Barta and Temple with polynomials for a Coulomb-plus-quadratic potential in a ball

(a) A particle in the unit ball, with ψ = 0 on the boundary, has H = −∇² + V with V = 12r² − 1/r (ħ²/2m = 1). E₀ is its lowest energy with angular momentum ℓ = 1. Enclose E₀.
(b) As in (a), with V = 12r² − 2/r.
(c) As in (a), with V = 12r² − 4/r.

Bounds are rounded outwards (lower ones down, upper ones up), the second level without V is rounded down, and energy variances are rounded up. Gaps and percentages come from the rounded numbers as printed.

(a) Writing ψ = rYf(r), with Y a spherical harmonic, makes f a radial function in 5 dimensions, with ∇²f = f″ + 4f′/r and weight r⁴.

If f > 0 inside, Barta's inequality gives E₀ ≥ inf U, where U = Hf/f.

For f = (1 − r)(1 − 2r/3) = 1 − 5r/3 + 2r²/3, Hf = 17/(3r) − 5 − 2r/3 + 12r² − 20r³ + 8r⁴, and
  r(3 − 2r)(U − 167/8) = 17 − 485r/8 + 167r²/4 + 36r³ − 24r⁴ = (r − 1/2)²[(1 − r)(12 + 24r) + 567/32] + (961/32)(r − 35/62)² ≥ 0
so E₀ ≥ 167/8 = 20.875.

Without V the second level of this sector is j² > 59, with j the second zero of the Bessel function of order 3/2. As for hydrogen, −(1/25)∇² − 1/r ≥ −(1/4)²/(1/25) = −25/16, which leaves 24/25 of the kinetic energy. As
  V + 1/r = 12r² ≥ 0
H's second level is E₁ ≥ 1416/25 − 25/16 > 55 = ρ. If E₁ ≥ ρ, then (H − E₀)(H − ρ) ≥ 0, so a state of mean energy η < ρ and variance σ² gives Temple's bounds η − σ²/(ρ − η) ≤ E₀ ≤ η.

For f = 1 − r − r²/2 + r³/2, (H − 23)f = 3/r − 17 + 29r/2 + 23r² − 47r³/2 − 6r⁴ + 6r⁵. Averaging over the normalized measure, ⟨rⁿ⟩ = 5/(n + 5). Then
  ‖f‖² = ⟨1 − 2r + 2r³ − 3r⁴/4 − r⁵/2 + r⁶/4⟩ = 1 − 5/3 + 5/4 − 5/12 − 1/4 + 5/44 = 1/33
  (f, (H − 23)f) = ⟨3/r − 20 + 30r + 37r²/2 − 249r³/4 + 53r⁴/4 + 141r⁵/4 − 59r⁶/4 − 6r⁷ + 3r⁸⟩ = 15/4 − 20 + 25 + 185/14 − 1245/32 + 265/36 + 141/8 − 295/44 − 5/2 + 15/13 = −1889/288288
  ‖(H − 23)f‖² = ⟨9/r² − 102/r + 376 − 355r − 2851r²/4 + 1430r³ + 175r⁴/2 − 1459r⁵ + 1801r⁶/4 + 558r⁷ − 246r⁸ − 72r⁹ + 36r¹⁰⟩ = 15 − 255/2 + 376 − 1775/6 − 14255/28 + 3575/4 + 875/18 − 1459/2 + 9005/44 + 465/2 − 1230/13 − 180/7 + 12 = 9011/36036
so η = 23 + (−1889/288288)/(1/33) = 199039/8736 and σ² = (9011/36036)/(1/33) − (1889/8736)² < 8.21. Thus E₀ ≥ 199039/8736 − 8.21/(55 − 199039/8736) > 22.528.

So 22.528 ≤ E₀ ≤ 22.784, a gap of 1.3% of the kinetic energy (20.4). Numerically (uncertified) E₀ ≈ 22.6399. On the same scale the lower bounds 20.875 and 22.528 miss it by 8.7% and 0.55%, and the upper by 0.71%.

(b) For f = (1 − r)(1 − 2r/3) = 1 − 5r/3 + 2r²/3, Hf = 14/(3r) − 10/3 − 4r/3 + 12r² − 20r³ + 8r⁴, and
  r(3 − 2r)(U − 19) = 14 − 53r + 38r² + 36r³ − 24r⁴ = (r − 1/2)²[(1 − r)(12 + 24r) + 44] ≥ 0
so E₀ ≥ 19.

As for hydrogen, −(1/12)∇² − 2/r ≥ −(1/2)²/(1/12) = −3, which leaves 11/12 of the kinetic energy. As
  V + 2/r = 12r² ≥ 0
H's second level is E₁ ≥ 649/12 − 3 > 51 = ρ.

For f = 1 − 5r/3 + 2r²/3, (H − 21)f = 14/(3r) − 73/3 + 101r/3 − 2r² − 20r³ + 8r⁴. Averaging over the normalized measure, ⟨rⁿ⟩ = 5/(n + 5). Then
  ‖f‖² = ⟨1 − 10r/3 + 37r²/9 − 20r³/9 + 4r⁴/9⟩ = 1 − 25/9 + 185/63 − 25/18 + 20/81 = 19/1134
  (f, (H − 21)f) = ⟨14/(3r) − 289/9 + 232r/3 − 223r²/3 + 52r³/9 + 40r⁴ − 80r⁵/3 + 16r⁶/3⟩ = 35/6 − 289/9 + 580/9 − 1115/21 + 65/18 + 200/9 − 40/3 + 80/33 = −1/231
  ‖(H − 21)f‖² = ⟨196/(9r²) − 2044/(9r) + 2719/3 − 14914r/9 + 9397r²/9 + 2740r³/3 − 1732r⁴ + 1856r⁵/3 + 368r⁶ − 320r⁷ + 64r⁸⟩ = 980/27 − 2555/9 + 2719/3 − 37285/27 + 46985/63 + 3425/6 − 8660/9 + 928/3 + 1840/11 − 400/3 + 320/13 = 5821/54054
so η = 21 + (−1/231)/(19/1134) = 4335/209 and σ² = (5821/54054)/(19/1134) − (54/209)² < 6.37. Thus E₀ ≥ 4335/209 − 6.37/(51 − 4335/209) > 20.531.

So 20.531 ≤ E₀ ≤ 20.742, a gap of 1.0% of the kinetic energy (20.5). Numerically (uncertified) E₀ ≈ 20.6871. On the same scale the lower bounds 19.000 and 20.531 miss it by 8.2% and 0.76%, and the upper by 0.27%.

(c) For f = (1 − r)(1 − 2r/3) = 1 − 5r/3 + 2r²/3, Hf = 8/(3r) − 8r/3 + 12r² − 20r³ + 8r⁴, and
  r(3 − 2r)(U − 29/2) = 8 − 71r/2 + 29r² + 36r³ − 24r⁴ = (r − 5/12)²[(1 − r)(8 + 24r) + 38] + 1/72 + r/18 + r²/2 ≥ 0
so E₀ ≥ 29/2 = 14.5.

For f = (1 − r)(1 − r + r²/4) = 1 − 2r + 5r²/4 − r³/4, Hf = 4/r − 9/2 − r/2 + 13r² − 24r³ + 15r⁴ − 3r⁵, and
  r(2 − r)²(U − 77/5) = 16 − 318r/5 + 288r²/5 + 163r³/5 − 48r⁴ + 12r⁵ = (r − 1/2)²[12r(r − 3/2)² + (44 − 167r/5)] + (81/5)(r − 5/9)² ≥ 0
so E₀ ≥ 77/5 = 15.4.

As for hydrogen, −(1/6)∇² − 4/r ≥ −1²/(1/6) = −6, which leaves 5/6 of the kinetic energy. As
  V + 4/r = 12r² ≥ 0
H's second level is E₁ ≥ 295/6 − 6 > 43 = ρ.

For f = 1 − 5r/3 + 2r²/3, (H − 17)f = 8/(3r) − 17 + 77r/3 + 2r²/3 − 20r³ + 8r⁴. Averaging over the normalized measure, ⟨rⁿ⟩ = 5/(n + 5). Then
  ‖f‖² = ⟨1 − 10r/3 + 37r²/9 − 20r³/9 + 4r⁴/9⟩ = 1 − 25/9 + 185/63 − 25/18 + 20/81 = 19/1134
  (f, (H − 17)f) = ⟨8/(3r) − 193/9 + 502r/9 − 481r²/9 − 4r³ + 376r⁴/9 − 80r⁵/3 + 16r⁶/3⟩ = 10/3 − 193/9 + 1255/27 − 2405/63 − 5/2 + 1880/81 − 40/3 + 80/33 = −43/12474
  ‖(H − 17)f‖² = ⟨64/(9r²) − 272/(3r) + 3833/9 − 7822r/9 + 4765r²/9 + 6812r³/9 − 11684r⁴/9 + 384r⁵ + 1232r⁶/3 − 320r⁷ + 64r⁸⟩ = 320/27 − 340/3 + 3833/9 − 19555/27 + 23825/63 + 8515/18 − 58420/81 + 192 + 560/3 − 400/3 + 320/13 = 1363/14742
so η = 17 + (−43/12474)/(19/1134) = 3510/209 and σ² = (1363/14742)/(19/1134) − (43/209)² < 5.48. Thus E₀ ≥ 3510/209 − 5.48/(43 − 3510/209) > 16.585.

So 16.585 ≤ E₀ ≤ 16.795, a gap of 1.0% of the kinetic energy (20.8). Numerically (uncertified) E₀ ≈ 16.7018. On the same scale the lower bounds 14.500, 15.400 and 16.585 miss it by 11%, 6.3% and 0.56%, and the upper by 0.45%.